Raising a 2-RDM bound without knowing the answer: two C–C π bonds and one C–C σ bond of para-xylylene

para-xylylene (C₈H₈, SMILES C=C1C=CC(=C)C=C1, with its heavy atoms numbered from the left). Bond lengths in Å: C5–C6 1.35; C5–C7 1.45; C7–C8 1.34. We keep 6 electrons in 6 delocalized RHF/6-31G orbitals, named by their main parts, and freeze the other 50. Filled in the mean field: 1 = σ(C5–C7), 2 = π(C7–C8) + π(C5–C6), 3 = π(C7–C8) − π(C5–C6). Empty: 4 = π*(C7–C8) + π*(C5–C6), 5 = π*(C7–C8) − π*(C5–C6), 6 = σ*(C5–C7).

H = Σ h_pq E_pq + ½ Σ (pq|rs)(E_pq E_rs − δ_qr E_ps), where E_pq = a_p†a_q + b_p†b_q, and a and b annihilate up and down electrons. Our bounds are for this finite model, defined by these rounded integrals, with h_pq = h_qp, (pq|rs) = (qp|rs) = (rs|pq) and all others zero. Repulsion integrals under 4 were replaced by their mean field. All energies are in millihartree.
h11 = −2946, h22 = −2112, h33 = −1811, h44 = −1656, h55 = −1744, h66 = −1871, h16 = −1, h23 = −2, h24 = −298, h34 = 15, h35 = −258, h45 = 9
(11|11) = 719, (11|22) = 412, (11|33) = 326, (11|44) = 361, (11|55) = 437, (11|66) = 663, (22|22) = 349, (22|33) = 315, (22|44) = 329, (22|55) = 364, (22|66) = 409, (33|33) = 314, (33|44) = 322, (33|55) = 328, (33|66) = 332, (44|44) = 344, (44|55) = 350, (44|66) = 363, (55|55) = 398, (55|66) = 450, (66|66) = 662
(12|12) = 34, (13|13) = 6, (14|14) = 25, (15|15) = 17, (16|16) = 155, (23|23) = 107, (24|24) = 70, (25|25) = 67, (26|26) = 16, (34|34) = 82, (35|35) = 65, (36|36) = 9, (45|45) = 125, (46|46) = 13, (56|56) = 29
(11|24) = 116, (11|34) = −4, (11|35) = 101, (11|45) = −4, (22|16) = −5, (22|23) = 8, (22|24) = 41, (22|34) = −6, (22|35) = 41, (22|45) = 8, (33|16) = 5, (33|23) = −6, (33|45) = −6, (44|23) = 4, (44|25) = −4, (44|34) = −5, (44|45) = 4, (55|16) = 4, (55|24) = 48, (55|34) = −5, (55|35) = 50, (66|16) = 5, (66|24) = 110, (66|34) = −4, (66|35) = 104, (66|45) = −5
(12|14) = 28, (12|36) = −15, (12|56) = −28, (13|15) = 9, (13|26) = −9, (13|46) = −8, (14|36) = −13, (14|56) = −25, (15|26) = −16, (15|46) = −15, (16|23) = −67, (16|25) = −64, (16|34) = −13, (16|35) = 4, (16|45) = −83, (23|24) = −4, (23|25) = 16, (23|34) = −54, (23|45) = 110, (24|25) = 4, (24|35) = 65, (24|45) = −5, (25|34) = 50, (25|45) = 22, (26|46) = 14, (34|45) = −54, (35|45) = −4, (36|56) = 16

We want a good lower bound on the energy E of the lowest singlet, and will compare with a trial state only at the end. The variational 2-RDM (two-electron reduced density matrix) lower bound, or bootstrap, is a semidefinite program. Its unknowns are the one- and two-body moments (expectation values), and it minimizes ⟨H⟩ under conditions that the true state meets. The moments that it finds, the minimizer, need not be those of any state. They can be taken real, and averaged over spin rotations and the changes of orbitals' signs that leave H unchanged. We start with the sum rules ⟨N⟩ = 6, ⟨E_pq N⟩ = 6⟨E_pq⟩ and ⟨S²⟩ = 0, and with ⟨O†O⟩ ≥ 0 for every O that removes two electrons (the P condition), adds two (Q) or moves one (G). At each step we try further conditions, going on to larger ones, up to a limit, if none gains much. We shortlist them by their results, and from that list keep the cheapest that gains at least nine tenths as much as the best.

For orbital 1, say, α1 = a1†a1, β1 = b1†b1, α1′ = 1 − α1, n1 = E11, m1 = 2 − n1, S1 is its spin, and z1, s1 and d1 project on zero, single and double occupation. Numbers are computed in floating point unless they are called proved. Proved bounds are rounded outwards. Unproved energies and gains can be off by 1 in their last digit, as we round them so that they add up. Working uses the printed numbers, an expectation value given without working uses the unrounded moments, and a 0 may be a small number rounded.

Step 1. P, Q and G give −8511.553. We show a few of the moments, rounded, in units of 10⁻⁴.
moment | meaning | minimizer
n4 | electrons in orbital 4 | 936
m3 | holes in orbital 3 | 936
m2 | holes in orbital 2 | 550
m3n4 | holes in orbital 3 times electrons in orbital 4 | 1557
m2n5 | holes in orbital 2 times electrons in orbital 5 | 738
m3n5 | holes in orbital 3 times electrons in orbital 5 | 709
S2·S3 | spin correlation of orbital 2 and orbital 3 | −116
S4·S5 | spin correlation of orbital 4 and orbital 5 | −113
S3·S5 | spin correlation of orbital 3 and orbital 5 | −77
E43² | a pair from orbital 3 to orbital 4 | −3375
E42E53 | electrons from orbital 2 to orbital 4 and from orbital 3 to orbital 5 | −2342
E52² | a pair from orbital 2 to orbital 5 | −1584

Erdahl's T1 condition is ⟨O†O + OO†⟩ ≥ 0 for any sum O of products of three annihilators. The three-body terms cancel. T2 is like T1, but for products of a creator followed by two annihilators. The negative eigenvalues of the whole T1 matrix, over spin orbitals, add up to −1686 in those units, with most weight on products of the orbitals 246 (10%), 135 (10%), 345 (7%) and 234 (7%). Those of T2 add up to −8201, led by 4†34 (3%), 4†35 (3%), 3†26 (3%) and 6†35 (3%).

To find the numbered tests, we scan thousands of simple inequalities at the minimizer, and pick a few that it breaks, favouring short ones with a large estimated gain.

(1) The spin of orbital 3 can couple to orbital 4 only while that holds one electron, and S3·S4 is −¾ in a singlet and ¼ in a triplet. So S3·S4 ≤ ¼ s4.
⟨¼ s4 − S3·S4⟩ = ¼(150) − 71 = −33.5, which is impossible.

(2) The spin of σ(C5–C7) can't pair fully with orbital 2 and σ*(C5–C7) at once. They have spin j ≤ 1, and its product with a spin ½ is at least −(j + 1)/2. So S1·(S2 + S6) ≥ −s1.
⟨s1 + S1·S2 + S1·S6⟩ = 46 + (−32) + (−32) = −18, which is impossible.

T2′ extends T2 by letting each of its two squares add its own single annihilators, on any of the same orbitals, to O. Braces limit O to some orbitals. Three sets in braces give the orbitals for each of O's three factors. Doublet or quartet limits O to that spin. We can ask that a few orbitals have a positive reduced density matrix, with only the electron numbers and spins that the other orbitals can complete. Its higher moments are new unknowns, shared with any other condition on those orbitals. A triangle inequality says that the probabilities of an occupation pattern on three spin orbitals and of its opposite have a nonnegative sum.
A condition's cost is its number of Lagrange multipliers: one for an equation or inequality, and r(r + 1)/2 for each spin block with r rows, which makes 2034 for P, Q and G. Its least eigenvalue is that of its matrix at the current minimizer, in the moments' units, with a row for each distinct product of operators. Its gain is the rise in the bound when we add it and solve again. A density matrix has a row for each allowed state. Higher moments are chosen to make the least eigenvalue as large as possible, even where kept conditions share them.
To search for good orbitals for a type of condition, we estimate the gains of many choices, solve with up to three of the most promising, and list the best. Other candidates may just take the orbitals of a numbered test. In all we solve with 14 conditions, and list 9.
condition | cost | least eigenvalue | gain
(2) alone | 1 | – | 0.121
density matrix of {3,4} | 15 | −17 | 0.214
(1) for every choice of orbitals | 30 | – | 0.381
T1 on {2,5}{3,4}{3,4} | 39 | −48 | 0.552
quartet T2 on {2,4,5} | 45 | −28 | 0.620
density matrix of {1,2,6} | 105 | −2.2 | 0.806
T1 on {2,3,4,5} | 220 | −64 | 2.100
T2′ on {2,3}†{4}{2,3,5} | 231 | −51 | 0.458
all triangle inequalities | 440 | −6.6 | 0.029
We keep T1 on {2,3,4,5}, and the bound rises to −8509.453.

Step 2. From here on we mostly pick moments that have changed a lot, or that a test below depends on.
moment | meaning | last minimizer | minimizer
m1 | holes in σ(C5–C7) | 184 | 172
n6 | electrons in σ*(C5–C7) | 184 | 173
S2·S3 | spin correlation of orbital 2 and orbital 3 | −116 | −195
S4·S5 | spin correlation of orbital 4 and orbital 5 | −113 | −195
E52E43 | electrons from orbital 2 to orbital 5 and from orbital 3 to orbital 4 | −673 | −987

The negative eigenvalues of T1 add up to −831, led by 156 (10%), 135 (8%), 246 (8%) and 126 (7%). Those of T2 add up to −3944, led by 6†16 (4%), 2†16 (3%), 1†16 (3%) and 2†15 (3%).

(3) W = S1·S6 − 2 S1·S5 vanishes unless σ(C5–C7) has an unpaired electron. If only orbital 6 has one too, W ≥ −¾, and if only 5 has, W ≥ −½. If both have, W is −¼ in the quartet and ¼ ± ½√7 in the doublets. So, rounding down, W ≥ −(9/8) s1.
⟨(9/8) s1 + S1·S6 − 2 S1·S5⟩ = (9/8)(33) + (−22) − 2(32) ≈ −49, which is impossible.

(4) This tests the amplitude for moving two electrons from σ(C5–C7) and orbital 5 to orbital 2 and σ*(C5–C7) with the T1 operators u = a1b2a6 and v = a1b1a5, writing (u,v) for ⟨u†v + vu†⟩.
(u,u) = ⟨α1β2α6 + α1′β2′α6′⟩ = ⟨α6 + α1′β2′ − α1′α6 − β2′α6⟩ = 86 + 47 − 86 − 46 = 1
(v,v) = ⟨α1β1α5 + α1′β1′α5′⟩ = ⟨α5 + α1′β1′ − α1′α5 − β1′α5⟩ = 264 + 70 − 31 − 52 = 251
(u,v) = ⟨a6†b2†b1a5⟩ = 60
For O = 5u − v, (O,O) = 25(1) + 251 − 10(60) = −324, which is impossible.

The Brillouin conditions are ⟨[H, E_pq]⟩ = 0, which holds in any eigenstate.
We solve with 17 conditions, and list 9.
condition | cost | least eigenvalue | gain
(3) alone | 1 | – | 0.149
(4) with any coefficients | 3 | −13 | 0.401
Brillouin conditions | 15 | – | 0.000
density matrix of {1,2,6} | 105 | −2.4 | 0.672
T1 on {1,2,5,6} | 220 | −32 | 1.332
quartet T2 on {1,2,5,6} | 300 | −22 | 1.299
all triangle inequalities | 440 | −5.5 | 0.039
T2′ on {1,5,6}†{1,2}{2,6} | 480 | −26 | 1.550
T1 on {1,6}{1,2,5}{1,3,4} | 513 | −30 | 1.807
We keep T1 on {1,6}{1,2,5}{1,3,4}, and the bound rises to −8507.646.

Step 3.
moment | meaning | last minimizer | minimizer
d6 | σ*(C5–C7) doubly occupied | 73 | 57
S1·S5 | spin correlation of σ(C5–C7) and orbital 5 | 32 | 10
S2·S6 | spin correlation of orbital 2 and σ*(C5–C7) | 26 | 7
E31² | a pair from σ(C5–C7) to orbital 3 | 85 | 146
E63² | a pair from orbital 3 to σ*(C5–C7) | 348 | −165

The negative eigenvalues of T1 add up to −498, led by 146 (7%), 116 (7%), 166 (7%) and 235 (7%). Those of T2 add up to −1917, led by 2†16 (6%), 3†16 (5%), 4†16 (5%) and 5†16 (4%).

(5) This tests the amplitude for moving a pair from σ(C5–C7) to orbital 3 with the T1 operators u = a1b1a6 and v = a3b3a6.
(u,u) = ⟨α1β1α6 + α1′β1′α6′⟩ = ⟨α6 + α1′β1′ − α1′α6 − β1′α6⟩ = 78 + 66 − 77 − 66 = 1
(v,v) = ⟨α3β3α6 + α3′β3′α6′⟩ = ⟨α6 + α3′β3′ − α3′α6 − β3′α6⟩ = 78 + 313 − 20 − 20 = 351
(u,v) = ⟨a3†b3†b1a1⟩ = 73
For O = 7u − v, (O,O) = 49(1) + 351 − 14(73) = −622, which is impossible.

(6) X = m1 − n6, or 2 less the electrons in σ(C5–C7) and σ*(C5–C7), takes integer values, so X² ≥ X.
⟨X⟩ = ⟨m1 − n6⟩ = 168 − 157 = 11
⟨X²⟩ = ⟨m1 + n6 + 2 z1 + 2 d6 − 2 m1n6⟩ = 168 + 157 + 2(66) + 2(57) − 2(285) = 1
⟨½X(X − 1)⟩ = ½(1) − ½(11) = −5, which is impossible.

We solve with 20 conditions, and list 12. From a long list like this one we also drop some at random, but never the best of all.
condition | cost | least eigenvalue | gain
(6) alone | 1 | – | 0.040
(5) with any coefficients | 3 | −13 | 0.331
Brillouin conditions | 15 | – | 0.005
(5) for every choice of orbitals | 120 | – | 0.414
T2′ on {1,2,5}†{6}{1,2,6} | 297 | −11 | 0.315
quartet T2 on {1,2,3,6} | 300 | −11 | 0.457
density matrices of {1,2,6}, {1,3,6}, {1,4,6} and {1,5,6} | 420 | −1.6 | 0.827
T2′ on {1,5,6}†{1,2}{2,6} | 480 | −11 | 0.499
T1 on {1,2,3,5,6} | 875 | −20 | 0.739
density matrices of {1,2,3,6} and {1,2,5,6} | 1720 | −0.70 | 1.208
quartet T2 on {1,2,3,4,5,6}†{1,4,5,6}{2,4,5,6} | 1830 | −15 | 0.775
all of T1 | 2695 | −23 | 1.671
We keep all of T1, and the bound rises to −8505.975.

Step 4.
moment | meaning | last minimizer | minimizer
m1m3 | holes in σ(C5–C7) times holes in orbital 3 | 96 | 27
m1n4 | holes in σ(C5–C7) times electrons in orbital 4 | 103 | 32
n4n6 | electrons in orbital 4 times electrons in σ*(C5–C7) | 83 | 17
E52² | a pair from orbital 2 to orbital 5 | −1385 | −1463
E32E54 | electrons from orbital 2 to orbital 3 and from orbital 4 to orbital 5 | −713 | −734

The negative eigenvalues of T2 add up to −207, led by 6†16 (5%), 5†25 (4%), 4†34 (4%) and 3†34 (3%).

We solve with 10 conditions, and list 7.
condition | cost | least eigenvalue | gain
Brillouin conditions | 15 | – | 0.000
density matrix of {2,3,4,5} | 860 | −0.17 | 0.160
quartet T2 on {1,3,4,5,6} | 1275 | −0.07 | 0.000
density matrices of {1,2,3,6} and {1,2,5,6} | 1720 | −0.09 | 0.118
density matrices of {1,3,4,6} and {2,3,4,5} | 1720 | −0.17 | 0.204
quartet T2 | 4095 | −2.2 | 0.097
T2′ on {1,2,3,4,5,6}†{4,5,6}{1,2,3,4,5,6} | 17853 | −14 | 0.542
We keep T2′ on {1,2,3,4,5,6}†{4,5,6}{1,2,3,4,5,6}, and the bound rises to −8505.433.

We stop here, as the conditions' gains have become small next to their total so far.

How much is still missing? The bound has risen by 6.120, while the sum of T2's negative eigenvalues, in units of 10⁻⁴, has gone from −8201 to −33. But that sum can't see what T2 itself misses, so a small one doesn't mean a small gap. To know, we need an upper bound.
A configuration lists the number of electrons in each orbital. The upper bound comes from a trial state, here the lowest singlet eigenvector, at −8505.046. Its main configurations, with their weights rounded down, are 222000 92.3%, 211110 2.7%, 220200 2.4%, 202200 0.57%, 202020 0.46%, 022002 0.45%. So the gap was 6.507 and is now 0.387, with 94% of it closed.

These four additions cost 21281. Leaving out each addition in turn would lose 0.000, 0.000, 0.077 and 0.542. So T1 on {1,6}{1,2,5}{1,3,4}, for one, could now be dropped. For comparison, P, Q and G would leave 0.929 with all of T1 at a cost of 2695, or 0.122 with all of T2′ at a cost of 30201.

For the conditions that we kept, the Lagrange multipliers write H as a constant plus terms with nonnegative expectation values (a sum-of-squares certificate, too long to print). Rounding them and the trial state, checking in exact arithmetic and rounding the result outwards proves −8505.433 ≤ E ≤ −8505.045.
Evaluating the certificate in the trial state shows where the remaining gap is, rounded so as to add up: 0.038 in P, 0.012 in Q, 0.061 in G, 0.059 in all of T1 and 0.217 in T2′ on {1,2,3,4,5,6}†{4,5,6}{1,2,3,4,5,6}. The other conditions have under 0.001 each.